Bazley's bounds for two electrons on a 3-sphere

Two electrons on the surface of a 3-sphere in ℝ⁴ have H = −½(∇₁² + ∇₂²) + V, with V = 2/r along the chord r, for unit radius. For a radius of 2 bohr the energy is E/4 hartree. E is the second level of symmetry ¹D°, whose states are functions of r times (x₁y₂ − x₂y₁)(z₁ − z₂) + (x₁z₂ − x₂z₁)(y₁ − y₂).

Bounds are rounded outwards (lower ones down, upper ones up). Gaps and other percentages come from the printed numbers.

Write the state as f(r) times the free state with orbital momenta 1 and 2. On f, H = 11/2 + K + V, and means ⟨…⟩ have the weight r⁶(4 − r²)^(3/2) on [0, 2]. Here Krᵏ = ¼k(k + 10) rᵏ − k(k + 5) rᵏ⁻², so Kr² = −14 + 6r² and Kr⁴ = −36r² + 14r⁴. ⟨Krᵏ⟩ = 0 and ⟨r⟩ = μ = (16384/3465)/π ≈ 1.505105 give ⟨r⁻¹⟩ = (11/24)μ, ⟨r²⟩ = 7/3, ⟨r³⟩ = (32/13)μ, ⟨r⁴⟩ = 6, ⟨r⁵⟩ = (256/39)μ, ⟨r⁶⟩ = 33/2, ⟨r⁷⟩ = (4096/221)μ, ⟨r⁸⟩ = 143/3 and ⟨r⁹⟩ = (229376/4199)μ.

K has eigenfunctions f₀ = 1, f₁ = 1 − (3/7)r² and f₂ = 1 − r² + (2/9)r⁴, at 0, 6 and 14, and ⟨f₁²⟩ = ⟨1 − (6/7)r² + (9/49)r⁴⟩ = 1 − 2 + 54/49 = 5/49 and ⟨f₂²⟩ = ⟨1 − 2r² + (13/9)r⁴ − (4/9)r⁶ + (4/81)r⁸⟩ = 1 − 14/3 + 26/3 − 22/3 + 572/243 = 5/243. If P projects on the first n, Schwarz's inequality gives Bazley's V ≥ P(PV⁻¹P)⁻¹P. K plus this smaller operator is an n × n matrix with all other levels untouched, so its levels are lower bounds. V⁻¹ = r/2 needs
⟨f₀|r|f₀⟩ = ⟨r⟩ = μ
⟨f₀|r|f₁⟩ = ⟨r − (3/7)r³⟩ = μ − (96/91)μ = −(5/91)μ
⟨f₁|r|f₁⟩ = ⟨r − (6/7)r³ + (9/49)r⁵⟩ = μ − (192/91)μ + (768/637)μ = (61/637)μ
⟨f₀|r|f₂⟩ = ⟨r − r³ + (2/9)r⁵⟩ = μ − (32/13)μ + (512/351)μ = −(1/351)μ
⟨f₁|r|f₂⟩ = ⟨r − (10/7)r³ + (41/63)r⁵ − (2/21)r⁷⟩ = μ − (320/91)μ + (10496/2457)μ − (8192/4641)μ = −(407/41769)μ
⟨f₂|r|f₂⟩ = ⟨r − 2r³ + (13/9)r⁵ − (4/9)r⁷ + (4/81)r⁹⟩ = μ − (64/13)μ + (256/27)μ − (16384/1989)μ + (917504/340119)μ = (6359/340119)μ.
Normalized, V⁻¹ ≈ [[0.7526, −0.1294, −0.01495], [−0.1294, 0.7062, −0.1600], [−0.01495, −0.1600, 0.6838]], which is inverted before rounding.
For n = 2, inverting and adding K gives [[1.372, 0.251], [0.251, 7.462]], with second eigenvalue 4.417 + √(3.045² + 0.251²) ≈ 7.472 < 14, so E − 11/2 ≥ 7.472.
For n = 3, inverting and adding K gives [[1.37779, 0.27388, 0.09421], [0.27388, 7.54968, 0.36866], [0.09421, 0.36866, 15.55075]], with second eigenvalue 7.544 < 24, so E − 11/2 ≥ 7.544.

From above, ⟨1/r − (3/7)r⟩ = (11/24)μ − (3/7)μ = (5/168)μ and ⟨1/r − (6/7)r + (9/49)r³⟩ = (11/24)μ − (6/7)μ + (288/637)μ = (815/15288)μ give the Ritz matrix [[1.3797, 0.2805], [0.2805, 7.5726]], with second eigenvalue 4.47615 + √(3.09645² + 0.2805²) ≈ 7.585. Here are the bounds on E − 11/2, with gaps relative to V's shift of this level, about 1.56.
n | lower | upper | gap
2 | 7.472 | 7.586 | 7.3%
3 | 7.544 | 7.563 | 1.2%
4 | 7.5555 | 7.5605 | 0.32%
8 | 7.55984 | 7.56003 | 0.012%
16 | 7.5600154 | 7.5600206 | 0.00033%
32 | 7.56002037 | 7.56002050 | 8.3×10⁻⁶%
The last step divides the gap by 0.00033/(8.3×10⁻⁶) ≈ 40 ≈ 2^5.3, and 91% of the rest is the lower bound's, measured from the middle of the final enclosure. Even functions miss the cusp f′(0)/f(0) = 1/3. Inner projections and Rayleigh–Ritz on 6 powers of r, odd ones included (20 ms), give 7.5600204878 ≤ E − 11/2 ≤ 7.5600204895. Altogether 13.0600204878 ≤ E ≤ 13.0600204895.